Which solvable potential comes closest to the Debye-screened Cornell potential for bottom–charm mesons?

In the continuum in three dimensions, H = −0.4∇² + V(r), in GeV and GeV⁻¹, for a reduced mass of 1.25, with V(r) = −0.5e^(−0.2r)/r + (1 − e^(−0.2r)). With n radial nodes, bound the levels (n = 1, ℓ = 2), (n = 2, ℓ = 1), (n = 0, ℓ = 4) and (n = 3, ℓ = 0) by pointwise comparison with solvable potentials. Errors, in brackets, are relative to the binding energy below V(∞) = 1.

Bounds are rounded outwards (lower ones down, upper ones up). Errors and the gap come from the printed numbers.

Let U be V plus the centrifugal term. If U − W ≥ c everywhere, min–max puts each level above c plus W's level, and U − W ≤ c puts it below. Each c is proved in interval arithmetic, for rounded parameters. Only some of the forms tried are listed. On each side the last is the best, leaving aside any that barely improves on a simpler one. Errors are measured from the middle of the node count's interval.

For n = 1, ℓ = 2, U = −0.5e^(−0.2r)/r + (1 − e^(−0.2r)) + 2.4/r², and a validated node count gives 0.89391 < E < 0.89392.
- The Pöschl–Teller form, W = 0.4[α²s(s − 1)/sinh²(αr) − α²b(b + 1) sech²(αr)], has the level 0.4[−α²(b − s − 2n)²] if b > s + 2n. With α = 0.17, s = 2.43 and b = 6.72: W = 0.040169844/sinh²(0.17r) − 0.599714304 sech²(0.17r) and U − W ≥ 0.94938, tightest at r ≈ 2.6 and 8.7. Adding 0.4[−(0.17·2.29)²] ≈ −0.06062 gives E ≥ 0.8887 (4.9%).
- Pöschl–Teller, with α = 0.15, s = 3 and b = 7.95: W = 0.054/sinh²(0.15r) − 0.6403725 sech²(0.15r) and U − W ≤ 1.0012, tightest at r ≈ 6.2 and 39. Adding 0.4[−(0.15·2.95)²] ≈ −0.0783 gives E ≤ 0.923 (27%).
- The Kratzer form, W = 0.4[s(s − 1)/r² − b/r], has the level 0.4[−b²/(2n + 2s)²]. With s = 4.26 and b = 8.75: W = 5.55504/r² − 3.5/r and U − W ≤ 1.17644, tightest at r ≈ 3.1 and 10. Adding 0.4[−(8.75/10.52)²] ≈ −0.27672 gives E ≤ 0.8998 (5.5%).
- The trigonometric Rosen–Morse form, W = 0.4[s(s − 1)α²/sin²(αr) − bα cot(αr)], has the level 0.4[−b²/(2n + 2s)² + α²(n + s)²] inside a wall at π/α. With α = 0.069, s = 3.97 and b = 7.46: W = 0.02245458996/sin²(0.069r) − 0.205896 cot(0.069r) and U − W ≤ 1.07663, tightest at r ≈ 2.7 and 9.1. Adding 0.4[0.34293² − (7.46/9.94)²] ≈ −0.17826 gives E ≤ 0.8984 (4.2%).
The gap is 9.1%. This is how far the two best curves lie from U:
r | 2 | 3.5 | 8 | 10 | 13
probability inside r | 2% | 15% | 49% | 81% | 98%
Pöschl–Teller, below | 0.0137 | 0.0071 | 0.0006 | 0.0017 | 0.0139
trigonometric Rosen–Morse, above | 0.0186 | 0.0049 | 0.0010 | 0.0007 | 0.0119

For n = 2, ℓ = 1, U = −0.5e^(−0.2r)/r + (1 − e^(−0.2r)) + 0.8/r², and a validated node count gives 0.92146 < E < 0.92147.
- Pöschl–Teller, with α = 0.18, s = 1.48 and b = 7.13: W = 0.009206784/sinh²(0.18r) − 0.751251024 sech²(0.18r) and U − W ≥ 0.9423, tightest at r ≈ 1.5 and 9.5. Adding 0.4[−(0.18·1.65)²] ≈ −0.03528 gives E ≥ 0.9070 (18%).
- Pöschl–Teller, with α = 0.14, s = 2 and b = 8.27: W = 0.01568/sinh²(0.14r) − 0.601037136 sech²(0.14r) and U − W ≤ 1.00034, tightest at r ≈ 7.0 and 47. Adding 0.4[−(0.14·2.27)²] ≈ −0.04040 gives E ≤ 0.9600 (49%).
- Kratzer, with s = 3.31 and b = 7.72: W = 3.05844/r² − 3.088/r and U − W ≤ 1.14723, tightest at r ≈ 2.3 and 12. Adding 0.4[−(7.72/10.62)²] ≈ −0.21137 gives E ≤ 0.9359 (18%).
- Trigonometric Rosen–Morse, with α = 0.075, s = 2.95 and b = 6.34: W = 0.012943125/sin²(0.075r) − 0.1902 cot(0.075r) and U − W ≤ 1.04262, tightest at r ≈ 1.9 and 11. Adding 0.4[0.37125² − (6.34/9.9)²] ≈ −0.108916 gives E ≤ 0.9338 (16%).

For n = 0, ℓ = 4, U = −0.5e^(−0.2r)/r + (1 − e^(−0.2r)) + 8/r², and a validated node count gives 0.945809 < E < 0.945810.
- Pöschl–Teller, with α = 0.14, s = 4.15 and b = 6.77: W = 0.1024884/sinh²(0.14r) − 0.412406736 sech²(0.14r) and U − W ≥ 0.998735, tightest at r ≈ 5.4 and 10. Adding 0.4[−(0.14·2.62)²] ≈ −0.053817 gives E ≥ 0.94491 (1.7%).
- Pöschl–Teller, with α = 0.15, s = 5 and b = 7.49: W = 0.18/sinh²(0.15r) − 0.5723109 sech²(0.15r) and U − W ≤ 1.0071, tightest at r ≈ 7.1 and 26. Adding 0.4[−(0.15·2.49)²] ≈ −0.05580 gives E ≤ 0.9513 (10%).
- Kratzer, with s = 5.99 and b = 9.53: W = 11.95604/r² − 3.812/r and U − W ≤ 1.20029, tightest at r ≈ 4.1 and 8.6. Adding 0.4[−(9.53/11.98)²] ≈ −0.25312 gives E ≤ 0.9472 (2.6%).
- The Eckart form, W = 0.4[s(s − 1)α²/sinh²(αr) − bα coth(αr)], has the level 0.4[−b²/(2n + 2s)² − α²(n + s)²] if b > 2α(n + s)². With α = 0.071, s = 6.47 and b = 12.1: W = 0.07136221076/sinh²(0.071r) − 0.34364 coth(0.071r) and U − W ≤ 1.380734, tightest at r ≈ 5.3. Adding 0.4[−(12.1/12.94)² − 0.45937²] ≈ −0.434162 gives E ≤ 0.94658 (1.4%).

For n = 3, ℓ = 0, U = −0.5e^(−0.2r)/r + (1 − e^(−0.2r)), and a validated node count gives 0.94393 < E < 0.94394.
- Pöschl–Teller, with α = 0.23, s = 0.6 and b = 7.67: W = −0.0050784/sinh²(0.23r) − 1.407116724 sech²(0.23r) and U − W ≥ 0.91218, tightest at r ≈ 0.37 and 9.3. Adding 0.4[−(0.23·1.07)²] ≈ −0.02423 gives E ≥ 0.8879 (99.9%).
- Kratzer, with s = 2.4 and b = 6.36: W = 1.344/r² − 2.544/r and U − W ≤ 1.11219, tightest at r ≈ 1.6 and 15. Adding 0.4[−(6.36/10.8)²] ≈ −0.13872 gives E ≤ 0.9735 (53%).

By these comparisons, the step from (n = 1, ℓ = 2) up to (n = 2, ℓ = 1) is between 0.008 and 0.046, which proves their order.